Effective mass along ∇x from the ground state's density, in a face-centred cubic lattice with space group F432

In the infinite continuum, H = −∇² + (∇²√ρ)/√ρ has ground state √ρ, where

ρ = 1 − 0.8 C₁ − 0.15 C₂
C₁ = cos x cos y cos z
C₂ = sin 5x sin 3y sin z − sin 5x sin y sin 3z + cyclic

For small k along ∇x the lowest band is φ|k|². Bound φ = m/m*, which is also a mean-field condensate's superfluid fraction at this density. “+ cyclic” adds the two images, under x → y → z → x, of all the terms before it in its sum.

Bounds are rounded outwards (lower ones down, upper ones up). Percentages come from the printed numbers.

For periodic u, the state √ρ exp(iκ(x + u)) has energy κ²J, where J = ⟨ρ|∇(x + u)|²⟩ is a mean over the cell. The best u is exact to order κ², so φ = min J. Subdividing the cell proves 0.19 ≤ ρ ≤ 1.81, so φ ≥ 0.19. By Cauchy–Schwarz, any conserved current also gives a lower bound. A uniform one gives φ ≥ 1/⟨1/ρ⟩ ≥ 0.87, and straight streamlines (Leggett) the mean of each line's harmonic mean, φ ≥ 0.88. At fixed x, ρ averages to 1, so no u(x) improves on φ ≤ 1.

Any u has a residual r = ∇·ρ∇(x + u), and correcting it would lower J by exactly ⟨r (−∇·ρ∇)⁻¹ r⟩. Replacing ρ there by its extremes puts the minimum between J − R/0.19 and J − R/1.81, where R = ⟨r (−∇²)⁻¹ r⟩. These 16 waves are needed, with −∇²f = tf:

wave | t | mean square
f₁ = sin x cos y cos z | 3 | 1/8
f₂ = cos 5x sin 3y sin z − cos 5x sin y sin 3z | 35 | 1/4
f₃ = cos 3x sin 5y sin z − cos 3x sin y sin 5z | 35 | 1/4
f₄ = cos x sin 5y sin 3z − cos x sin 3y sin 5z | 35 | 1/4
f₅ = sin 2x | 4 | 1/2
f₆ = sin 2x cos 2y + sin 2x cos 2z | 8 | 1/2
f₇ = sin 2x cos 2y cos 2z | 12 | 1/8
f₈ = sin 4y sin 2z − sin 2y sin 4z | 20 | 1/2
f₉ = cos 2x sin 4y sin 2z − cos 2x sin 2y sin 4z | 24 | 1/4
f₁₀ = cos 4x sin 4y sin 2z − cos 4x sin 2y sin 4z | 36 | 1/4
f₁₁ = sin 6y sin 2z − sin 2y sin 6z | 40 | 1/2
f₁₂ = cos 2x sin 6y sin 2z − cos 2x sin 2y sin 6z | 44 | 1/4
f₁₃ = sin 6y sin 4z − sin 4y sin 6z | 52 | 1/2
f₁₄ = cos 6x sin 4y sin 2z − cos 6x sin 2y sin 4z | 56 | 1/4
f₁₅ = cos 4x sin 6y sin 2z − cos 4x sin 2y sin 6z | 56 | 1/4
f₁₆ = cos 2x sin 6y sin 4z − cos 2x sin 4y sin 6z | 56 | 1/4

∇x·∇C₁ = −f₁ and ∇x·∇C₂ = 5 f₂ − 3 f₃ + f₄. So u = 0 has r = 0.8 f₁ − 0.75 f₂ + 0.45 f₃ − 0.15 f₄ and R = 0.8²×(1/8)/3 + 0.75²×(1/4)/35 + 0.45²×(1/4)/35 + 0.15²×(1/4)/35 ≈ 0.03229, giving 0.830 ≤ φ ≤ 0.983, which gains nothing from below. Next vary u in f₁.

−∇·(C₁∇f₁) = (1/4) f₅ + (1/2) f₆ + (3/4) f₇
−∇·(C₂∇f₁) = −(3/4) f₈ + f₉ + (1/2) f₁₀ + (1/2) f₁₁ − (3/2) f₁₂ + (5/4) f₁₃ − (3/2) f₁₄ + (3/2) f₁₅ − (3/2) f₁₆

With coefficient c₁, J = 1 − 0.2 c₁ + 0.375 c₁². Near its minimum, u = 0.27 f₁ has J ≈ 0.9733 and
r = −0.01 f₁ − 0.75 f₂ + 0.45 f₃ − 0.15 f₄ + 0.054 f₅ + 0.108 f₆ + 0.162 f₇ − 0.030375 f₈ + 0.0405 f₉ + 0.02025 f₁₀ + 0.02025 f₁₁ − 0.06075 f₁₂ + 0.050625 f₁₃ − 0.06075 f₁₄ + 0.06075 f₁₅ − 0.06075 f₁₆.
Then R ≈ 0.00714 (its largest parts being 56% from f₂, 20% from f₃ and 10% from f₆), so 0.935 ≤ φ ≤ 0.970. The best u has the symmetry of ∇x·∇ρ, and all such waves up to a cutoff give:

symmetrized waves in u | J ≤ | φ ≥ | φ ≤ | width/(1 − φ) | time
28 with t ≤ 35 | 0.9660 | 0.9643 | 0.9659 | 4.7% | 6 ms
66 with t ≤ 59 | 0.96577 | 0.96524 | 0.96571 | 1.4% | 2 ms
151 with t ≤ 107 | 0.96571 | 0.96546 | 0.96569 | 0.67% | 8 ms
299 with t ≤ 171 | 0.965660 | 0.965648 | 0.965659 | 0.032% | 26 ms

So 1.035562 ≤ m*/m ≤ 1.035575. Second order in ρ − 1 gives 1 − 0.03229, which is provably too high, by about 6.0% of 1 − φ.

Changing the modulation gives:

ρ | second order | certified φ
1 − 0.4 C₁ − 0.075 C₂ | 0.9919 | [0.9918, 0.9919]
1 − 0.15 C₂ | 0.9944 | [0.9942, 0.9943]
1 − 0.8 C₁ | 0.9733 | [0.9716, 0.9717]